Dicke model of 50 + 2 qubits with a direct dipole coupling

Qubits with Pauli matrices X, Y, Z form groups of N = 50 and 2, and Σₛ sums over group s. They couple to an untruncated mode through q = a + a† and yₛ = ΣₛXᵢ/√Nₛ. In units of a's quantum,
H = a†a + 0.25Σ₁Zᵢ + 2Σ₂Zᵢ + 0.5qy₁ + 0.6qy₂ + 0.25y₁y₂.
Enclose the ground energy E over all spin sectors, and ⟨q²⟩.

Bounds are rounded outwards (lower ones down, upper ones up), and product states' energies are rounded up. Gaps come from the printed numbers.

With |A|² = A†A, a†a = |a − a†|²/4 + q²/4 − 1/2, so the commuting coordinates x = (q, y₁, y₂) have the potential xᵀKx/4, with K = [1, 1, 1.2; 1, 0, 0.5; 1.2, 0.5, 0]. The qubits' splittings are Δ = 0.5, 4. If each group were an oscillator (Holstein–Primakoff), the squared frequencies would be the eigenvalues of diag(1, 0.5, 4)(K + diag(0, 0.5, 4)), so z³ − 17.25z² + 13.49z + 3.54 = 0 and z ≈ −0.207, 1.04, 16.4. A negative root means that ⟨X⟩ = 0 is unstable at large N, so there is no estimate. A product state with ⟨X⟩ = 0.893, 0.721, and each mode in its best Gaussian state, gives E ≤ −20.9933. Ritz's method on 1488 permutation-symmetric states about it gives E ≤ −21.0472, a gain of C ≈ 0.0539.

From below, subtract |A|²/4 for one operator A on each mode and each qubit, as if the ground state were a Gaussian in x.
For a: A = (a − a†) + 0.897q + 1.016y₁ + 0.326y₂. Its commutator leaves (0.897 − 1)/2 = −0.0515.
For a qubit of group 1: A = −icY + 1.056(X − y₁/√50) + (0.226q + 0.273y₁ + 0.013y₂)/√50. Its own X has the weight 1.056 + (0.273 − 1.056)/50 = 1.04034, so c = 0.5/1.04034 ≈ 0.48061 makes the commutator supply 0.25Z. In the sum over the group, Σ(X − y/√N)² = N − y² and its cross terms cancel, so the group costs 50(c² + 1.056²)/4 ≤ 16.8266.
For a qubit of group 2: A = −icY + 2.414(X − y₂/√2) + (0.378q + 0.068y₁ + 2.39y₂)/√2. Its own X has the weight 2.414 + (2.39 − 2.414)/2 = 2.402, so c = 4/2.402 ≈ 1.66528, and the cost is 2(c² + 2.414²)/4 ≤ 4.3003.
Let W's rows be the linear forms in x that end each A. What is left of K is
K + diag(0, 1.056², 2.414²) − WᵀW = [0.001431, 0.001246, 0.00122; 0.001246, 0.003727, 0.002715; 0.00122, 0.002715, 0.008851].
That is positive semidefinite, with the nonzero pivots 0.0014, 0.0026, 0.0068, so E ≥ −0.0515 − 16.8266 − 4.3003 = −21.1784.

With more digits, and with parts of W left out:
restriction | lower bound | gap/C | time
no x in the mode's A (adiabatic) | −21.496 | 8.3 | 10 ms
W diagonal | −23.009 | 36 | 10 ms
no q in the qubits' A | −21.302 | 4.7 | 10 ms
no y in the mode's A | −21.491 | 8.2 | 10 ms
no restriction | −21.1431 | 1.8 | 10 ms

Re-optimized squares give H + 0.01q² ≥ −20.6005 and H − 0.01q² ≥ −21.7494. Subtracting E ≤ −21.0472 and dividing shows 44.67 ≤ ⟨q²⟩ ≤ 70.22 in the ground state, where a's vacuum has 1.

With one thing changed, and C taken afresh in each row:
change | product state's ⟨X⟩ | its energy | oscillator estimate | E | gap/C
mode–qubit couplings × 0.25 | 0, 0 | −16.500000 | −16.527651 | [−16.527572, −16.527514] | 0.0021
× 0.5 | 0, 0 | −16.50000 | −16.57529 | [−16.57489, −16.57471] | 0.0024
× 0.75 | 0.486, 0.132 | −16.613 | unstable | [−16.825, −16.780] | 0.27
× 1.5 | 0.982, 0.961 | −42.4656 | unstable | [−42.5430, −42.4753] | 7.0
× 2 | 0.995, 0.989 | −75.3155 | unstable | [−75.3631, −75.3190] | 13
each N × 4 | 0.893, 0.721 | −83.973 | unstable | [−84.122, −84.026] | 1.8
each N × 20 | 0.893, 0.721 | −419.866 | unstable | [−420.016, −419.919] | 1.8